Barta's bound for the XXZ model on a 15-site fragment of the triangular lattice

For 15 spins 1/2, H = Σ (−SᵢˣSⱼˣ − SᵢʸSⱼʸ + 2 SᵢᶻSⱼᶻ) over 26 bonds: the path 10–11–…–15, 1–2, 1–3, 2–3, 3–5, 3–6, 4–5, 4–7, 4–8, 5–6, 5–8, 5–9, 6–9, 7–8, 7–10, 8–9, 8–10, 8–11, 9–11, 9–12, 11–13, 13–15. Bound the lowest energy E with total Sᶻ = 1/2, and the step from E to the lowest energy with Sᶻ = 3/2.

Bounds are rounded outwards (lower ones down, upper ones up) unless marked “about”, and the stars' minima are rounded down. Errors and the step's range come from the printed bounds.

Every exchange element is −1/2, though the graph has odd loops, so E ≥ min Hψ/ψ for any ψ > 0 on the 6435 configurations with 7 spins down. If a counts antiparallel bonds, ψ = 1 has Hψ/ψ = 13 − 1.5a. As a is at most 19 and averages 26×2×7×8/(15×14) = 208/15, −15.5 ≤ E ≤ −7.800.

Take ψ = tᵃ with t = 1.35. Exchanging an antiparallel bond's spins adds −½t^(the change in a) to the diagonal energy. The worst configuration at each a:
a | configurations | down spins of the worst | Hψ/ψ
19 | 12 | {1,5,6,7,11,12,14} | −6 − ½(2 + 5t⁻¹ + 8t⁻² + 2t⁻³ + 2t⁻⁴) ≥ −11.755
18 | 161 | {1,3,4,9,10,12,14} | −5 − ½(t + 4 + 5t⁻¹ + 8t⁻²) ≥ −11.722
17 | 555 | {1,3,7,8,9,11,14} | −4 − ½(3t + 8 + 3t⁻¹ + 3t⁻²) ≥ −11.960
16 | 935 | {1,6,7,8,9,11,14} | −3 − ½(2t² + 4t + 7 + t⁻¹ + 2t⁻²) ≥ −11.942
15 | 1055 | {1,3,8,9,10,11,14} | −2 − ½(2t³ + 2t² + 2t + 6 + 2t⁻¹ + t⁻²) ≥ −11.648
14 | 1163 | {1,4,5,8,9,11,14} | −1 − ½(3t³ + 4t² + t + 6) ≥ −12.011
13 | 918 | {1,2,8,9,10,11,14} | −½(3t³ + 6t² + t + 3) ≥ −11.334
12 | 616 | {1,3,7,10,11,12,13} | 1 − ½(2t⁴ + 3t³ + 3t² + 2t + 1 + t⁻²) ≥ −10.871
11 | 496 | {1,3,4,5,6,13,14} | 2 − ½(t⁵ + 2t⁴ + 2t³ + 2t² + t + 2 + t⁻²) ≥ −9.796
10 | 273 | {1,2,8…12} | 3 − ½(t⁵ + 2t⁴ + 3t³ + 3t² + t) ≥ −9.663
9 | 137 | {1,2,3,10,11,12,13} | 4 − ½(2t⁵ + 2t⁴ + 2t³ + 3t²) ≥ −9.000
8 | 76 | {1,2,4,7,8,10,11} | 5 − ½(2t⁵ + t⁴ + t³ + 4t²) ≥ −6.020
7 | 25 | {3…9} | 6 − ½(t⁵ + 2t⁴ + t³ + 3t²) ≥ −3.528
6 | 11 | {1,2,3,5,6,9,12} | 7 − ½(2t⁵ + 2t⁴ + t³ + t²) ≥ −2.947
5 | 2 | {1,2,3,6,13,14,15} | 8 − ½(2t⁵ + t⁴ + t³ + t²) ≥ −0.287
So E ≥ −12.011. Raising t worsens the row a = 14, and lowering it a = 17. Numerically, those values of a hold 3.9% and 34% of the true state's weight.

For comparison, a star of d bonds with Sᶻ = m has its lowest level at −Δ/4 − ½√((d+1)²/4 + (Δ² − 1)m²) if |m| ≤ (d − 1)/2, where Δ = 2 is the zz coupling. Its polarized states, at Δd/4, lie higher. H is half the sum of the stars of 2, 3, 4, 5 and 6 bonds around every site, with the minima −0.5 − ½√(1.5² + 3×0.5²), −0.5 − ½√(2² + 3×1²), −0.5 − ½√(2.5² + 3×1.5²), −0.5 − ½√(3² + 3×2²) and −0.5 − ½√(3.5² + 3×2.5²), so E ≥ ½(−4×1.367 − 5×1.823 − 2×2.303 − 3×2.792 − 3.284) = −15.4245.

The eigenvector certifies −10.82081 ≤ E ≤ −10.82080. Barta's and Rayleigh's bounds, each optimized, with parameters counted after symmetry and errors relative to that upper end:
  tᵃ (1 parameter): −11.962 (11%) and −10.472 (3.2%)
  a factor per bond and site (20 parameters, 0.3 s): −11.453 (5.8%) and −10.715 (0.98%)
  + pairs at distance 2 (35 parameters, 0.3 s): −11.195 (3.5%) and −10.807 (0.13%)
  + all pairs (43 parameters, 0.3 s): −11.163 (3.2%) and −10.8113 (0.088%)
Rayleigh's best t is about 1.568, and at its unrounded value Barta's bound is about −19.1.

With 6 spins down, such functions give [−10.615, −10.169]. So by them alone the step lies between −10.615 + 10.8113 = 0.1963 and −10.169 + 11.163 = 0.994. That sector's eigenvector certifies [−10.18374, −10.18373], and the two eigenvectors narrow the difference to [0.63706, 0.63708].